11 to 84 fermions held together by a Coulomb-plus-linear potential in two dimensions

N identical fermions move in the two-dimensional continuum at zero total momentum, with H = Σpᵢ²/2m + Σv(rᵢⱼ) over all pairs and v(r) = r − 0.5/r. Units are ħ = m = 1. They have four spin states. Bound the bottom E of the spectrum when these hold 3 + 3 + 3 + 2, 6 + 6 + 6 + 5 or 21 + 21 + 21 + 21 particles.

Bounds are rounded outwards (lower ones down, upper ones up), with each boson energy in the summary rounded up. Gaps come from the printed numbers.

Pairs. At zero total momentum H is the sum over pairs of ap² + v with a = 2/N (Hall–Post), so an even pair is above that operator's lowest even level, and an odd pair above its lowest odd one. Even pairs outnumber odd ones by at most Σ(column − row) over the Young diagram whose columns are the spin populations.
Stars. H is also half the sum, over each choice of a central particle, of the others moving independently around it in ap² + v with a = 1/(N − 1) (Lévy-Leblond). They must fill its levels by Pauli's rule. Let Fₙ be the sum of the lowest n states; labels such as 1p count the levels within a partial wave. A spin state with n particles then contributes [(N − n)Fₙ + nFₙ₋₁]/2.
Upper bounds come from determinants of oscillator orbitals, the lowest being exp(−r²/2s), filled in the order x, y, xx, xy, …. With Q quanta, their internal kinetic energy is (Q + (N − 1))/2s, and their potential energy is a sum of Talmi integrals Iₖ, the means of v in the densities r²ᵏ exp(−r²/2s). As v is concave in r², any tangent α + λr² lies above it, and that solvable problem bounds E from the same side (envelope theory).

N = 3 + 3 + 3 + 2. At a = 2/11 the even and odd levels are at least −1.038 and 1.012. The diagram gives 5, so at least 25 of the 55 pairs are odd, and E ≥ 30 × (−1.038) + 25 × 1.012 ≥ −5.84. At a = 1/10 the lowest states are at or above −2.306 (1s) and 0.539 (1p ×2), so E ≥ 12 F₃ + 9 F₂ + F₁ = 12 × (−1.228) + 9 × (−1.767) + 1 × (−2.306) ≥ −32.95. The determinant has Q = 7 and ⟨H⟩ = 8.5/s + (51/2)I₀ + (41/2)I₁ + 9I₂. At s = 0.175, I₀, I₁, … ≈ −0.9737, 0.03745, 0.4213, so ⟨H⟩ ≈ 48.571 − 20.270 and E ≤ 28.31. The tangent at r = 0.854 has α ≈ −0.4512 and λ ≈ 0.9869, so E ≤ 55α + 17√(22λ) ≤ 54.40.

N = 6 + 6 + 6 + 5. At a = 2/23 the even and odd levels are at least −2.705 and 0.426. The diagram gives −22, so on average at least 137.5 of the 253 pairs are odd, and E ≥ 115.5 × (−2.705) + 137.5 × 0.426 ≥ −253.9. At a = 1/22 the lowest states are at or above −5.410 (1s), −0.147 (1p ×2), −0.059 (2s) and 0.656 (1d ×2), so E ≥ 25.5 F₆ + 18 F₅ + 2.5 F₄ = 25.5 × (−4.451) + 18 × (−5.107) + 2.5 × (−5.763) ≥ −219.9. The determinant has Q = 30 and ⟨H⟩ = 26/s + 78I₀ + (799/8)I₁ + (19/2)I₂ + (291/8)I₃ + (117/4)I₄. At s = 0.116, I₀, I₁, … ≈ −1.413, −0.2797, 0.1104, 0.3588, 0.5474, so ⟨H⟩ ≈ 224.1 − 108.0 and E ≤ 116.1. The tangent at r = 0.825 has α ≈ −0.4966 and λ ≈ 1.051, so E ≤ 253α + 52√(46λ) ≤ 236.0.

N = 21 + 21 + 21 + 21. At a = 1/42 the even and odd levels are at least −10.46 and −0.90. The diagram gives −714, so at least 2100 of the 3486 pairs are odd, and E ≥ 1386 × (−10.46) + 2100 × (−0.90) ≥ −16388. At a = 1/83 the lowest states are at or above −20.73 (1s), −2.17 (1p ×2), −2.14 (2s), −0.51 (1d ×2), −0.44 (2p ×2), −0.41 (3s), 0.11 (1f ×2), 0.21 (2d ×2), 0.27 (3p ×2), 0.29 (4s), 0.49 (1g ×2), 0.59 (2f ×2) and 0.68 (3d ×2), so E ≥ 126 F₂₁ + 42 F₂₀ = 126 × (−25.21) + 42 × (−25.89) ≥ −4264. The determinant has Q = 280 and ⟨H⟩ = 181.5/s + ⟨V⟩. At s = 0.0582, ⟨H⟩ ≈ 3118.6 − 1744.5 and E ≤ 1375. The tangent at r = 0.801 has α ≈ −0.53583 and λ ≈ 1.1107, so E ≤ 3486α + 363√(168λ) ≤ 3091.

Summary. The first bound puts every pair in the even level. The gap is between the best lower bound and the upper one, relative to the trial state's kinetic energy.
N | no Pauli rule | parity | stars | upper bound | gap
3 + 3 + 3 + 2 | −57.09 | −5.84 | −32.95 | 28.31 | 70% (parity)
6 + 6 + 6 + 5 | −684.4 | −253.9 | −219.9 | 116.1 | 150% (stars)
21 + 21 + 21 + 21 | −36464 | −16388 | −4264 | 1375 | 181% (stars)
Subtracting the energy of a Gaussian state of as many bosons proves that antisymmetry costs at least −5.84 + 40.69 = 34.85 for N = 11, −219.9 + 528.0 = 308.1 for N = 23 and −4264 + 28582 = 24318 for N = 84.